The saturation field of the Hubbard model on a chain with four-rings and six sites per cell

Spin-½ electrons move on an infinite one-dimensional lattice with sites A, B, C, D, E and F in each cell. Each cell's bonds, with the far end's cell offset in brackets, are of four types:
  α: A–B, C–D
  β: A–D
  γ: A–F, D–E, A–E(1), F–D(1)
  δ: B–C
Coordination numbers are 4 for A and D, and 2 for B, C, E and F.

  H = −Σ_bonds t T_ij + Σ_sites (U/2) q_i²,

with T_ij = Σ_σ (c†_iσ c_jσ + h.c.) and q_i = n_i − 1. Here t = 1 and U = 8. There is n = 1 electron per site. A field adds −ω times the total Sᶻ. What is the least ω = ω_c at which the state with all spins up is a ground state?

Bounds are rounded outwards (lower ones down, upper ones up), and Lanczos's values of Δ up. Percentages come from the printed bounds.

A lower bound on ω_c. The polarized state cannot hop, and is an eigenstate of H with energy 0 per site. If one flipped spin changes H by Δ, a dilute gas of them wins for ω < −Δ. Apply 2 S⁻_A − S⁻_B + S⁻_C − 2 S⁻_D + S⁻_E − S⁻_F, summed over the cells R with phase exp(ikR) at k = π. Lanczos's recursion from this state has the diagonal elements 0, 8, 10992/1385, ≈7.4165, ≈6.0321 and squared couplings 37/3, 1385/111, ≈6.8458, ≈13.581. Numbers marked ≈ are rounded from exact fractions, which the later steps use. Two vectors give Δ = 4 − √(16 + 37/3) ≤ −1.3229, and further ones −1.5067, −1.5245 and −1.5295.
A larger basis has every configuration, up to translation, that H reaches in a few steps from a flip within one site. With 142 of them, the lowest Δ is about −1.324 at k = 0, −1.357 at π/6, −1.413 at π/3, −1.465 at π/2, −1.504 at 2π/3, −1.529 at 5π/6 and −1.537 at π. At k = π the proved bounds are:
steps | configurations | ω_c is at least
1 | 22 | 1.3383
2 | 46 | 1.5199
3 | 70 | 1.5355
4 | 90 | 1.5371
6 | 142 | 1.5373
Going on to 286 configurations adds nothing at this precision.
The flip can also fall apart. A hole at k = π changes H by at most 1.0968, and a distant down electron at k = 0 by at most 1.0968, which together prove nothing.

An upper bound. Spread the terms of one cell of H − ωSᶻ over equivalent places in a cluster operator h, or in several (I, II, …). The whole is then a positive sum of symmetric copies of these, so if all spins up is lowest in each, it is an exact ground state. The table has the least ω for which this was proved, with each type of term's total shared equally and with the shares optimized. In equal sharing, each of several clusters counts once for every symmetric copy that it has per cell. The equivalent sites are A ~ D, B ~ C and E ~ F. Sites are named by position, so B1 is site B of cell 1.
row | sites | bonds | equal weights | optimized | excess over 1.5373 | seconds
(a) | B0 C0; A0 B0; A0 F0; A0 D0 | 1δ; 1α; 1γ; 1β | 4.945 | 2.933 | 91% | 0.1
(b) | A0 B0 C0; A0 D0 E0 | 1α 1δ; 1β 1γ | 3.709 | 2.380 | 55% | 0.2
(c) | A0 B0 C0 D0; A0 F0 D1 E1 | 2α 1β 1δ; 4γ | 2.425 | 2.119 | 38% | 0.2
(d) | A0 B0 C0 D0 E0 | 2α 1β 1γ 1δ | 3.231 | 2.154 | 40% | 0.3
(e) | A0 B0 C0 D0 F0 E1 | 2α 1β 2γ 1δ | 2.825 | 1.840 | 20% | 0.4
(f) | A0 B0 C0 D0 F0 D1 E1 | 2α 1β 4γ 1δ | 2.213 | 1.635 | 6.4% | 2

Row (a), with sites numbered from 1 as listed, has bonds δ 12 in I, α 12 in II, γ 12 in III and β 12 in IV. At ω = 2.94, take
  h on I = −T_12 + 1.246(q_1² + q_2²)/2 − 2.951(Sᶻ_1 + Sᶻ_2)/2.
  h on II = −2 T_12 − 0.184 q_1² + 6.754 q_2² − 1.346 Sᶻ_1 − 2.929 Sᶻ_2.
  h on III = −4 T_12 + 3.631 q_1² + 8 q_2² − 3.023 Sᶻ_1 − 5.88 Sᶻ_2.
  h on IV = −T_12 + 4.553(q_1² + q_2²)/2 − 1.511(Sᶻ_1 + Sᶻ_2)/2.
All spins up has −1.4755, −2.1375, −4.4515 and −0.7555. With Sᶻ lower by ½, 1, 3/2, … the lowest levels exceed that by about 0.36, 0.004, 1.84, 2.95 on I; 0.002, 0.005, 2.82, 4.28 on II; 3.10, 0.01, 8.23, 8.90 on III; 1.65, 0.002, 2.41, 1.51 on IV. So ω_c ≤ 2.94. The table's 2.933 has a separate certificate, not shown, with less rounded coefficients.

Row (b) has bonds α 12, δ 23 in I and β 12, γ 23 in II. At ω = 2.39, take
  h on I = −2 T_12 − T_23 + 0.26 q_1² + 7.353 q_2² + 0.647 q_3² − 1.175 Sᶻ_1 − 4.062 Sᶻ_2 − 0.718 Sᶻ_3.
  h on II = −T_12 − 4 T_23 − 0.138 q_1² + 7.878 q_2² + 8 q_3² − 0.538 Sᶻ_1 − 3.067 Sᶻ_2 − 4.78 Sᶻ_3.
All spins up has −2.9775 and −4.1925. The levels exceed that by about 0.32, 0.006, 0.68, 0.66, 4.91, 5.96 on I; 0.004, 0.01, 0.41, 0.88, 7.75, 8.39 on II. So ω_c ≤ 2.39. The table's 2.380 has a separate certificate.

Row (c) has bonds α 12 34, β 14, δ 23 in I and γ 12 14 23 34 in II. At ω = 2.12, take
  h on I = −2(T_12 + T_34)/2 − T_14 − T_23 + 4.748(q_1² + q_4²)/2 + 8(q_2² + q_3²)/2 − 2.221(Sᶻ_1 + Sᶻ_4)/2 − 4.24(Sᶻ_2 + Sᶻ_3)/2.
  h on II = −4(T_12 + T_14 + T_23 + T_34)/4 + 3.252(q_1² + q_3²)/2 + 8(q_2² + q_4²)/2 − 2.019(Sᶻ_1 + Sᶻ_3)/2 − 4.24(Sᶻ_2 + Sᶻ_4)/2.
All spins up has −3.2305 and −3.1295. The levels exceed that by about 1.53, 0.001, 2.33, 1.41, 4.27, 3.45, 6.69, 6.46 on I; 1.12, 0.001, 1.49, 0.68, 3.84, 3.15, 6.09, 6.26 on II. So ω_c ≤ 2.12. The table's 2.119 has a separate certificate.

Row (e) has bonds α 12 34, β 14, γ 15 16, δ 23. At ω = 1.84, take
  h = −2.059 T_12 + 0.059 T_34 − T_14 − 4(T_15 + T_16)/2 − T_23 + 8.142 q_1² − 0.142 q_4² + 7.905 q_2² + 0.095 q_3² + 8(q_5² + q_6²)/2 − 3.124 Sᶻ_1 − 0.556 Sᶻ_4 − 3.27 Sᶻ_2 − 0.41 Sᶻ_3 − 3.68(Sᶻ_5 + Sᶻ_6)/2.
All spins up has −5.52. The levels exceed that by about 0.00001, 0.00005, 0.12, 0.14, 0.52, 0.95, 2.21, 2.56, 5.16, 5.60, 10.40, 11.04. So ω_c ≤ 1.84.

Row (f) is best, and equal weights reach only 2.213. Result: 1.5373 ≤ ω_c ≤ 1.635. So no larger complex can lie more than 0.0977 per flip below the best of the trial states. The upper bound comes from row (f), by a separate certificate that is not shown.